Is there a gap in a qutrit chain with the moves 11 ↔ 20 and 12 ↔ 21?

Each site of an infinite chain has the states |0⟩, |1⟩, |2⟩, and H = Σhᵢ, where hᵢ acts on 2 consecutive sites as 2P₁ + 3P₂ + (1/2)P₃, with orthogonal projectors on
P₁: |11⟩ − |20⟩
P₂: 2|12⟩ − |21⟩
P₃: the span of |01⟩, |02⟩, |10⟩
Bound Δ, the infimum of the positive spectrum over all finite defects and domain walls between zero-energy states.

All bounds are rounded outwards (lower ones down, upper ones up). The percentage width comes from the printed bounds, as does the percentage after “at least”, which is rounded down.

The moves conserve the count N(1) + 2N(2). Up to period 3, the repeating patterns on which no term acts are 0 and 2.

Upper bounds. H maps a finite defect in such patterns only to other shapes and positions of it, and any positive level among these is at least Δ (z is the Bloch phase per step, tried at ±1). A search of hundreds of defects for low levels gave these examples:
- …000 2 000… and …000 11 000… form a closed class, which stays in place. On it 2H = [[3,−2], [−2,4]]. Here the lowest level is (7 − √17)/4 ≤ 0.7193.
- …222 1 222… only hops, in steps of 1. On it 5H = 15 − 6z − 6z⁻¹. At z = 1 this is 3/5.
- …000 222… cannot move. On it H = 1/2.
- …222 000… reaches more than 1000 shapes. Keeping 3, 10, 40, 200, 1000 of them, always adding the narrowest neighbour (widths up to 3, 4, 5, 7, 8), and minimizing ⟨H²⟩/⟨H⟩, which ignores zero modes, gives Δ ≤ 0.542, 0.308, 0.268, 0.2553, 0.25470.

On 3 sites, h₁+h₂ splits the strings on which it acts into connected classes:
001 (and 3 more with this spectrum): 1/2
010 (and 2 more with this spectrum): 1
011 020: [[3,−2], [−2,3]]/2, eigenvalues 1/2, 5/2
012 021: [[29,−12], [−12,11]]/10, eigenvalues 1/2, 7/2
110 200: [[3,−2], [−2,2]]/2, characteristic polynomial 2x² − 5x + 1, eigenvalues (5 − √17)/4, (5 + √17)/4
111 120 201 210: [[20,−10,−10,0], [−10,34,0,−12], [−10,0,15,0], [0,−12,0,11]]/10, characteristic polynomial 20x⁴ − 160x³ + 381x² − 289x + 59, eigenvalues 0.326, 0.837, 2.49, 4.35
112 121 202 211 220: [[34,−12,−10,0,0], [−12,30,0,−12,0], [−10,0,15,0,0], [0,−12,0,16,−10], [0,0,0,−10,10]]/10, characteristic polynomial 50x⁵ − 525x⁴ + 1853x³ − 2576x² + 1191x − 9, eigenvalues 0.00768, 0.941, 1.70, 3.05, …
122 212 221: [[12,−6,0], [−6,15,−6], [0,−6,3]]/5, eigenvalues 0, 9/5, 21/5

A short certificate, checked exactly, is M = 0.84{h₁,h₂} + 0.16{h₂,h₃} + {h₁,h₃} + ΣᵢΣ_P aᵢ(P) g(P) Pᵢ ≥ 0, where h = Σg(P) P:
projector | g | a₁, a₂, a₃ | g − Σa
P₁ | 2 | 1.23, 0.6, 0.04 | 0.13
P₂ | 3 | 1.1, 1.5, 0.27 | 0.13
P₃ | 1/2 | 0.01, 0.29, 0.07 | 0.13
The anticommutators have total weight 1 at each distance up to 2, as in H², and farther terms commute and have products ≥ 0. So the translates of M add up to at most H² − 0.13H, and Δ ≥ 0.13.

Lower bounds. Let εₘ be the least nonzero level of m consecutive terms with open ends. Terms more than 1 apart commute, so their products are ≥ 0, and ‖h‖ ≤ 3. Squaring the block and adding its translates, as Knabe did, then gives Δ ≥ (mεₘ − 3)/(m − 1), which no length below makes positive. More flexibly, a semidefinite program makes Σᵢⱼhᵢhⱼ/(m − |i − j|) − γΣhᵢ/m + Y⊗1 − 1⊗Y ≥ 0 on the block, where Y acts on the excited states of m − 1 terms, within each class of strings that they connect. Over all translates Y cancels and only distant products are missing, so H² ≥ γH and Δ ≥ γ.
m | largest matrix | εₘ ≥ | in the class of | unknowns in Y | γ | seconds
2 | 5 | 0.00768 | 112 | 5 | fails (≈ −1.2) | 0.02
3 | 12 | 0.00792 | 1122 | 44 | 0.236 | 0.09
4 | 30 | 0.00789 | 11222 | 252 | 0.2517 | 0.2
5 | 76 | 0.00788 | 112222 | 1552 | 0.25408 | 2
6 | 196 | 0.00788 | 1122222 | – | not run | 0.2

What mattered at m = 5. Each version of that inequality is limited by a worst block state (uncertified), whose products at distance 0, 1, … add up to about the best γ, in units of its energy. With Y = 0 it has ≈0, <1, 3, 41, 56% of its energy on successive terms, whereas Y forces equal shares.
version | % of its energy in the leading parts of h | products by distance | γ
Y = 0 | P₃: 38, P₁: 36, P₂: 26 | 1.679, −2.066, 0.044, 0.003, 0.0001 | none
no products beyond distance 1 | P₃: 73, P₁: 18, P₂: 9 | 0.995, −0.804 | 0.190
full | P₃: 80, P₁: 17, P₂: 3 | 0.835, −0.622, 0.037, 0.004, 0.001 | 0.25408

So 0.25408 ≤ Δ ≤ 0.25470, a width of 0.24% of the upper bound. The level ε₆ ≤ 0.00789, with ≈0, ≈0, <1, 2, 33, 65% of its energy on successive terms, lies at least 96% below Δ: the ends put it inside the bulk gap.